Young-diagram inequalities for an SU(4) strip with three sites, two triangles and two pentagons per cell

For each n ∈ ℤ, the sites aₙ, bₙ and cₙ have four states (colours), P swaps two sites, and

H = Σₙ [2 [P(aₙ, bₙ) + P(aₙ, bₙ₊₁) + P(bₙ, aₙ₊₁) + P(cₙ, cₙ₊₁)] + 3 [P(aₙ, aₙ₊₁) + P(bₙ, cₙ)]].

Bound the ground-state energy per cell, e, in exact rationals.

Bounds are rounded outwards (lower ones down, upper ones up). The gap and percentages come from the printed bounds.

Averaged over n, let x = ⟨P(aₙ, bₙ)⟩, y = ⟨P(aₙ, aₙ₊₁)⟩, z = ⟨P(aₙ, bₙ₊₁) + P(bₙ, aₙ₊₁)⟩/2, u = ⟨P(bₙ, cₙ)⟩ and v = ⟨P(cₙ, cₙ₊₁)⟩, so that e = 2x + 3y + 4z + 3u + 2v. A block here is two groups of sites, with one coupling inside each and one between them. The sum P(A) of all swaps in a group equals Σ(column − row) over the boxes of its Young diagram, which has at most four rows and is written by row lengths. The swaps across are P(A; B) = P(A ∪ B) − P(A) − P(B), and α⊗β → γ gives the diagrams of A, B and A ∪ B. A block's lowest level, averaged over its images under the lattice's symmetries, is a linear inequality on the means, and a linear program combines these.

Single bonds give x ≥ −1, y ≥ −1, z ≥ −1, u ≥ −1 and v ≥ −1, so e ≥ −2 − 3 − 4 − 3 − 2 = −14. Such blocks of three or four gain nothing in x, y, z, u and v alone.

Blocks of five sites:
- P(a₁, b₁, b₂, a₃; a₂) is least for [211]⊗[1] → [2111], at −5 + 2 = −3, so x + 2y + z ≥ −3 (the last optimum had −4).
- P(a₁, a₂, c₂, a₃; b₂) is least for [211]⊗[1] → [2111], at −5 + 2 = −3, so x + 2z + u ≥ −3 (was −4).
- P(a₁, b₁, a₃, b₃; a₂) is least for [211]⊗[1] → [2111], at −5 + 2 = −3, so y + z ≥ −3/2 (was −2).
Then e = (x + 2y + z) + (x + 2z + u) + (y + z) + 2u + 2v ≥ −3 − 3 − 3/2 − 2 − 2 = −23/2 = −11.5. An optimal point is x = −2/3, y = −5/6, z = −2/3, u = −1, v = −1.

Blocks of six sites:
- P(a₁, b₁, b₂, a₃, b₃; a₂) is least for [221]⊗[1] → [2211], at −5 + 2 = −3, tied with [311]⊗[1] → [3111], so x + 2y + 2z ≥ −3 (was −11/3).
Then e = (3/2)(x + 2y + 2z) + (1/2)(x + 2z + u) + (5/2)u + 2v ≥ −9/2 − 3/2 − 5/2 − 2 = −21/2 = −10.5. An optimal point is x = 0, y = −1/2, z = −1, u = −1, v = −1.

Bring in the uncoupled p = ⟨P(bₙ, cₙ₊₁) + P(cₙ, bₙ₊₁)⟩/2, which must cancel in the end:
- P(a₁, c₁, a₂, c₂; b₁, b₂) is least for [211]⊗[2] → [2211], at −5 + 2 − 1 = −4, tied with [22]⊗[11] → [2211], [22]⊗[2] → [222] and [31]⊗[11] → [3111], so x + z + u + p ≥ −2.
- P(a₁, c₁, c₂, a₃, c₃; b₂) is least for [221]⊗[1] → [2211], at −5 + 2 = −3, tied with [311]⊗[1] → [3111], so 2z + u + 2p ≥ −3.
- 2P(c₁, b₂; c₂) − P(c₁, b₂) is least for [11]⊗[1] → [111], at 2(−3 + 1) − (−1) = −3, tied with [2]⊗[1] → [21], so 2u + 2v − p ≥ −3.
Then e = (3/2)(x + 2y + 2z) + (1/2)(x + z + u + p) + (1/4)(2z + u + 2p) + (1/4)u + (2u + 2v − p) ≥ −9/2 − 1 − 3/4 − 1/4 − 3 = −19/2 = −9.5. An optimal point is x = 0, y = −5/6, z = −2/3, u = −1, v = −2/3, p = −1/3.

All two-group blocks of up to six among nine consecutive sites (ordered a₁, b₁, c₁, a₂, …), with 18 unknowns, give e ≥ −9.4117 from 12 inequalities, a separate certificate that is not printed. The uncoupled p was picked with hindsight, by trying subsets of the means in this program's certificate.

From above, take products of antisymmetrized blocks. A swap is −1 inside one, and between blocks its mean is the chance of equal colours. Periods of 1, 2, 3 and 4 cells were searched.
- Single sites, repeated every two cells: give colour 1 to a₁, c₁, colour 2 to b₁, b₂ and colour 3 to a₂, c₂. Then x = 0, y = 0, z = 0, u = 0 and v = 0, so e ≤ 0.
- Pairs, repeated every four cells: antisymmetrize a₁a₂ in colours {1, 2}, b₁c₁ in colours {3, 4}, b₂c₂ in colours {3, 4}, a₃a₄ in colours {3, 4}, b₃c₃ in colours {1, 2} and b₄c₄ in colours {1, 2}. Then x = 0, y = (−2×1 + 2×0)/4 = −1/2, z = (4×0 + 4×1/2)/8 = 1/4, u = −1 and v = (2×1/2 + 2×0)/4 = 1/4, so e ≤ −3.
- Up to four sites, repeated every four cells: antisymmetrize a₁b₁c₁a₂ in a singlet, b₂c₂b₃c₃ in a singlet and a₃a₄b₄c₄ in a singlet. Then x = (−2×1 + 2×1/4)/4 = −3/8, y = (−2×1 + 2×1/4)/4 = −3/8, z = (−2×1 + 6×1/4)/8 = −1/16, u = −1 and v = (3×1/4 − 1)/4 = −1/16, so e ≤ −21/4 = −5.25.

Numerically, weighted clusters of 8 sites certify e ≥ −9.051 (0.5 s for the best cluster tried), and a matrix-product state of bond dimension 32 certifies e ≤ −6.754 (30 s). The gap between the rational bounds −9.4117 (from all two-group blocks) and −21/4 is 4.16, about 41% of the best upper bound's depth below the infinite-temperature energy of 3.5.

The matrix-product state has x = −0.771, y = −0.451, z = −0.308, u = −0.572, v = −0.456 and p = 0.238 (uncertified).

With coupling J on the x, z and v bonds, e = Jx + 3y + 2Jz + 3u + Jv. Keep to coupled pairs. Other blocks then matter too:
- 2P(a₁, a₂; b₁) − P(a₁, a₂) is least for [11]⊗[1] → [111], at 2(−3 + 1) − (−1) = −3, tied with [2]⊗[1] → [21], so 2x − y + 2z ≥ −3.

J | optimal x, y, z, u, v | e ≥
0 to 3/2 | −3/5, −1, −1/5, −1, −1 | −6 − 2J
3/2 to 9/2 | 0, −1/2, −1, −1, −1 | −9/2 − 3J
9/2 to 12 | −3/5, −1/5, −1, −2/5, −1 | −9/5 − (18/5)J